An electron in a fourfold-symmetric island with 9 facets

In nm, the crystal is cut out by z ≥ 0, x + z ≤ 4 and x + y + z ≤ 6, with their images under x → −x, y → −y and x ↔ y. Bound the lowest eigenvalue λ of the continuum −∇² with hard walls, and the confinement energy 38.1λ/m meV for an effective mass of m = 0.067 electron masses.

Bounds are rounded outwards (lower ones down, upper ones up). Gaps, percentages and energies in meV come from the printed bounds.

facet | copies | corners | area | distance from (0, 0, 3/2) | copies×area/distance
z = 0 | 1 | (−4, −2, 0), (−2, −4, 0), (2, −4, 0), (4, −2, 0), (4, 2, 0), (2, 4, 0), (−2, 4, 0), (−4, 2, 0) | 56 | 3/2 | 112/3
x + z = 4 | 4 | (4, −2, 0), (4, 2, 0), (2, 2, 2), (0, 0, 4), (2, −2, 2) | 12√2 | 5√2/4 | 192/5
x + y + z = 6 | 4 | (4, 2, 0), (2, 4, 0), (2, 2, 2) | 2√3 | 3√3/2 | 16/3

The volume is 28 + 40 + 12 = 80, and a ball of that volume has a lower level (Faber–Krahn), so λ ≥ 1.381. A trial state that is constant on scaled copies of the surface gives λ ≤ π²Σ(area/distance)/(3×volume) ≈ π²×81.067/(3×80.000), at most 3.334.

The section at height z has the area S = 56 − 24z + 2z² for 0 ≤ z ≤ 2 and 64 − 32z + 4z² for 2 ≤ z ≤ 4. By Faber–Krahn in the plane it costs at least V = (2.4048255…)²π/S, so the lowest level of −f″ + Vf is a lower bound. With each slab's least V, integrate −f″ + Vf = 1.71f downwards from f(4) = 0:

down to z | largest S | V ≥ | −f′/f
3.75 | 0.2500 | 72.6 | 8.67
3.5 | 1.000 | 18.1 | 4.46
3.25 | 2.250 | 8.07 | 2.95
3 | 4.000 | 4.54 | 2.13
2.75 | 6.250 | 2.90 | 1.59
2.5 | 9.000 | 2.01 | 1.20
2.25 | 12.25 | 1.48 | 0.875
2 | 16.00 | 1.13 | 0.596
1.75 | 20.13 | 0.902 | 0.339
1.5 | 24.50 | 0.741 | 0.085
1.25 | 29.13 | 0.623 | −0.189
1 | 34.00 | 0.534 | −0.516
0.75 | 39.13 | 0.464 | −0.963
0.5 | 44.50 | 0.408 | −1.72
0.25 | 50.13 | 0.362 | −3.72
0 | 56.00 | 0.324 | −100

With no node, λ ≥ 1.71. Among states even under x → −x and y → −y, Liu's Crouzeix–Raviart bound (9776 faces) puts the first two levels above 1.91 and 3.73. Given the second, Lehmann–Goerisch turns each Ritz upper bound into a lower one, here with polynomials on 62 tetrahedra:

degree | functions | lower | upper | gap/upper | time
2 | 75 | 2.04 | 2.23 | 8.5% | 20 ms
3 | 260 | 2.1379 | 2.1440 | 0.28% | 40 ms
4 | 626 | 2.14110 | 2.14155 | 0.021% | 0.1 s
6 | 2149 | 2.141351 | 2.141380 | 0.0014% | 0.5 s

With 2.141351 ≤ λ ≤ 2.141380, the energy is 1217.69 to 1217.72 meV, of which Faber–Krahn proves 64% and the slices 80%. The lowest level that is odd under x → −x lies in [3.5291, 3.5319], by the same method, so it is 789.1 to 790.8 meV higher.